Barta's bound for the XY model on a 15-site fragment of the honeycomb lattice

For 15 spins 1/2, H = Σ (SᵢˣSⱼˣ + SᵢʸSⱼʸ) over 15 bonds: 1–2, 1–5, 2–6, 3–7, 4–5, 5–8, 6–7, 7–9, 8–10, 9–12, 10–13, 11–12, 11–14, 13–14, 14–15. Bound the lowest energy E with total Sᶻ = 1/2, and the step from E to the lowest energy with Sᶻ = 3/2.

Bounds are rounded outwards (lower ones down, upper ones up) unless marked “about”, and the stars' minima are rounded down. Errors and the step's range come from the printed bounds.

Rotating the sublattice {2,5,7,10,12,14} by π about z (Marshall) makes every exchange element −1/2, so E ≥ min Hψ/ψ for any ψ > 0 on the 6435 configurations with 7 spins down. If a counts antiparallel bonds, ψ = 1 has Hψ/ψ = −0.5a. As a is at most 14 and averages 15×2×7×8/(15×14) = 8, −7 ≤ E ≤ −4.000.

Take ψ = tᵃ with t = 1.2. Exchanging an antiparallel bond's spins adds −½t^(the change in a) to the diagonal energy. The worst configuration at each a:
a | configurations | down spins of the worst | Hψ/ψ
14 | 3 | {2,3,5,7,10,12,14} | −½(2t⁻¹ + 8t⁻² + 4t⁻³) ≥ −4.769
13 | 48 | {2,3,5,9,10,11,14} | −½(4 + 2t⁻¹ + 5t⁻² + 2t⁻³) ≥ −5.149
12 | 129 | {2,3,4,8,9,11,13} | −½(4 + 4t⁻¹ + 4t⁻²) ≥ −5.056
11 | 417 | {2,3,5,8,9,11,14} | −½(t² + t + 5 + 2t⁻¹ + 2t⁻²) ≥ −5.348
10 | 789 | {2,3,5,7,8,11,14} | −½(2t² + 2t + 2 + 2t⁻¹ + 2t⁻²) ≥ −5.168
9 | 1146 | {1,5,6,7,8,11,14} | −½(3t² + 2t + 4) ≥ −5.360
8 | 1371 | {3,5,6,7,8,11,14} | −½(t³ + 3t² + 2t + 2) ≥ −5.224
7 | 1182 | {2,3,6,8,10,11,12} | −½(2t³ + 3t² + t + 1) ≥ −4.988
6 | 735 | {1,2,3,5,8,11,12} | −½(t³ + 5t²) ≥ −4.464
5 | 414 | {1…5,11,12} | −½(2t³ + 3t²) ≥ −3.888
4 | 159 | {1,2,4,5,6,11,12} | −½(3t³ + t²) ≥ −3.312
3 | 33 | {1,2,6,7,9,11,12} | −½(2t³ + t²) ≥ −2.448
2 | 9 | {1…7} | −½(2t³) ≥ −1.728
So E ≥ −5.360. Raising t worsens the row a = 9, and lowering it a = 11. Numerically, those values of a hold 18% and 25% of the true state's weight.

For comparison, a star of d bonds with Sᶻ = m has its lowest level at −Δ/4 − ½√((d+1)²/4 + (Δ² − 1)m²) if |m| ≤ (d − 1)/2, where Δ = 0 is the zz coupling. Its polarized states, at Δd/4, lie higher. H is the sum of the stars of 2 and 3 bonds around {2,5,7,10,12,14}, with the minima −½√(1.5² − 1×0.5²) and −4/4, so E ≥ −3×0.708 − 3×1 = −5.124.

The eigenvector certifies −4.66932 ≤ E ≤ −4.66931. Barta's and Rayleigh's bounds, each optimized, with parameters counted after symmetry and errors relative to that upper end:
  tᵃ (1 parameter): −5.349 (15%) and −4.513 (3.3%)
  a factor per bond and site (6 parameters): −5.113 (9.5%) and −4.541 (2.7%)
  + pairs at distance 2 (10 parameters, 0.1 s): −4.946 (5.9%) and −4.632 (0.80%)
  + all pairs (21 parameters, 0.2 s): −4.741 (1.5%) and −4.6654 (0.084%)
Rayleigh's best t is about 1.318, and at its unrounded value Barta's bound is about −6.1.

With 6 spins down, such functions give [−4.636, −4.519]. So by them alone the step lies between −4.636 + 4.6654 = 0.0294 and −4.519 + 4.741 = 0.222. That sector's eigenvector certifies [−4.53378, −4.53377], and the two eigenvectors narrow the difference to [0.13553, 0.13555].